Magnetization steps of spins 1/2 on a 13-site fragment of the kagome lattice

All 13 sites have spin s = 1/2. H = Σ J Sᵢ·Sⱼ over 16 bonds:
J = 1 on 1–2, 1–3, 2–3, 3–5, 3–6, 4–5, 5–6, 6–7, 7–10, 8–9, 9–10, 9–11, 10–11, 11–12, 11–13, 12–13
Bound the lowest energy E(S) of each total spin. With M the total Sᶻ, which M are provably the ground state's in H − hM?

Bounds on E(S) are rounded outwards (lower ones down, upper ones up), and the largest ε is rounded up. Gaps, steps and percentages come from the printed numbers.

The polarized state has E(13/2) = 16×0.25 = 4. A magnon Σ uᵢS⁻ᵢ lowers this by ε if εuᵢ = Σⱼ J sⱼ(uᵢ − uⱼ). Here Σⱼ J sⱼ is 1 on {1,2,7,12,13}, 2 on {3,11}, 0.5 on {4,8} and 1.5 on {5,6,9,10}, which leads to ε(ε − 1/2)(ε − 3/2)²(ε⁴ − (13/2)ε³ + (57/4)ε² − (93/8)ε + 39/16)(ε⁵ − 6ε⁴ + 12ε³ − 9ε² + (17/8)ε − 3/32) = 0. The largest ε is the top root of ε⁴ − (13/2)ε³ + (57/4)ε² − (93/8)ε + 39/16, just under 2.604. Magnons are bosons whose hard cores and SᶻSᶻ repulsion (J > 0) only raise the energy, so E(13/2 − k) ≥ 4 − 2.604k, and ε is the saturation field.

For S = 9/2, split H − (9/4)M into solvable pieces, whose minima add up to a lower bound. S(A) sums the spins on the sites A, and a ⊗ b → c gives the sizes of two spins and of their sum. M′ is a piece's own M:
  (1/2) S₁·S₂ − (1/2)M′ is least at 1/2 ⊗ 1/2 → 0: (1/2)×(−3/4) − (1/2)×0 = −3/8; likewise S₁₂·S₁₃
  (7/8) S₄·S₅ − (7/8)M′ is least at 1/2 ⊗ 1/2 → 0: (7/8)×(−3/4) − (7/8)×0 = −21/32; likewise S₈·S₉
  (7/8) S₆·S₇ − (7/8)M′ is least at 1/2 ⊗ 1/2 → 0: (7/8)×(−3/4) − (7/8)×0 = −21/32; likewise S₇·S₁₀
  (1/4) S₃·S(1,2,5) − (1/2)M′ is least at 1/2 ⊗ 3/2 → 1: (1/4)×(−5/4) − (1/2)×1 = −13/16; likewise S₁₁·S(9,12,13)
  (1/4) S₃·S(1,2,6) − (1/2)M′ is least at 1/2 ⊗ 3/2 → 1: (1/4)×(−5/4) − (1/2)×1 = −13/16; likewise S₁₁·S(10,12,13)
  (1/8) S₅·S(4,6) − (3/16)M′ is least at 1/2 ⊗ 1 → 1/2: (1/8)×(−1) − (3/16)×(1/2) = −7/32; likewise S₉·S(8,10)
  (1/8) S₆·S(5,7) − (3/16)M′ is least at 1/2 ⊗ 1 → 1/2: (1/8)×(−1) − (3/16)×(1/2) = −7/32; likewise S₁₀·S(7,9)
  (1/4) S(1,2,3)² − (3/4)M′ is least at spin 1/2: (1/4)×(3/4) − (3/4)×(1/2) = −3/16; likewise S(11,12,13)²
  (3/8) S(3,5,6)² − (1/2)M′ is least at spin 1/2: (3/8)×(3/4) − (1/2)×(1/2) = 1/32; likewise S(9,10,11)²
Bonds in several pieces get their full J: 2×1/2 = 1 on 1–2; 1/2 + 2×1/4 = 1 on 1–3; 3/4 + 1/4 = 1 on 3–5, 3–6; 7/8 + 1/8 = 1 on 4–5, 6–7; 3/4 + 2×1/8 = 1 on 5–6 (and bonds equivalent by symmetry). The pieces' fields total 3/4 + 3×1/2 = 9/4 on 1, 2, 3, 11, 12, 13; 7/8 + 3/16 = 17/16 on 4, 8; 7/8 + 2×1/2 + 2×3/16 = 9/4 on 5, 6, 9, 10; 2×7/8 + 2×3/16 = 17/8 on 7. The field missing on single spins costs at most 2×(19/16)×(1/2) + (1/8)×(1/2) = 5/4. Subtract the squares' s(s+1) terms, 45/16. The sum is −2×3/8 − 2×21/32 − 2×21/32 − 2×13/16 − 2×13/16 − 2×7/32 − 2×7/32 − 2×3/16 + 2×1/32 − 5/4 − 45/16 = −95/8, so at M = S, E(S) ≥ −95/8 + (9/4)S.

A moment bound minimizes ⟨H⟩ requiring only ⟨O†O⟩ ≥ 0 for spin polynomials O of a given degree (at degree 3, scalars and vectors on connected sites), and that S² acts as S(S+1) in the moments used. From degree 2 it also uses two facts about a sector's lowest state: ⟨[H, Sᵢ·Sⱼ×Sₖ]⟩ = 0, and ⟨[O, [H, O]]⟩ ≥ 0 for O = Σ c Sᵢ·Sⱼ. At S = 9/2 the sizes are 31 (<0.1 s), 633 (0.9 s) and 1081 (2 s) moments. Certified bounds on E(S), with the pieces retuned for each S:
S | multiplets | magnons ≥ | pieces ≥ | degree 1 ≥ | degree 2 ≥ | degree 3 ≥ | trial ≤
11/2 | 12 | 1.396 | 1.125 | −3.882 | 1.368 | 1.396 | 1.397
9/2 | 65 | −1.208 | −1.750 | −5.262 | −1.178 | −1.173 | −1.171
7/2 | 208 | −3.812 | −3.500 | −6.216 | −2.760 | −2.688 | −2.676
5/2 | 429 | −6.416 | −4.500 | −6.900 | −3.895 | −3.760 | −3.706
3/2 | 572 | −9.020 | −5.500 | −7.339 | −4.711 | −4.631 | −4.603
1/2 | 429 | −11.624 | −5.500 | −7.501 | −5.070 | −5.064 | −5.063

Relative to the spectrum's width, about 4 + 5.063 = 9.063, the worst gaps to the trial energies are 72% for magnons (at S = 1/2), 9.9% for pieces (at S = 3/2), 58% for degree 1 (at S = 11/2), 2.1% for degree 2 (at S = 5/2) and 0.60% for degree 3 (at S = 5/2).

M = S is lowest wherever its trial energy − hS is below the lower bound − hS′ of every other spin S′. That proves these steps below saturation:
  M = 1/2 between h = 0 and −4.631 + 5.063 = 0.432
  M = 3/2 between h = −4.603 + 5.064 = 0.461 and −3.76 + 4.603 = 0.843
  M = 5/2 between h = −3.706 + 4.631 = 0.925 and −2.688 + 3.706 = 1.018
  M = 7/2 between h = −2.676 + 3.76 = 1.084 and −1.173 + 2.676 = 1.503
  M = 9/2 between h = −1.171 + 2.688 = 1.517 and 1.396 + 1.171 = 2.567
  M = 11/2 between h = 1.397 + 1.173 = 2.57 and 4 − 1.397 = 2.603
The widest of these, at 9/13 of the full M, spans 40% of the saturation field.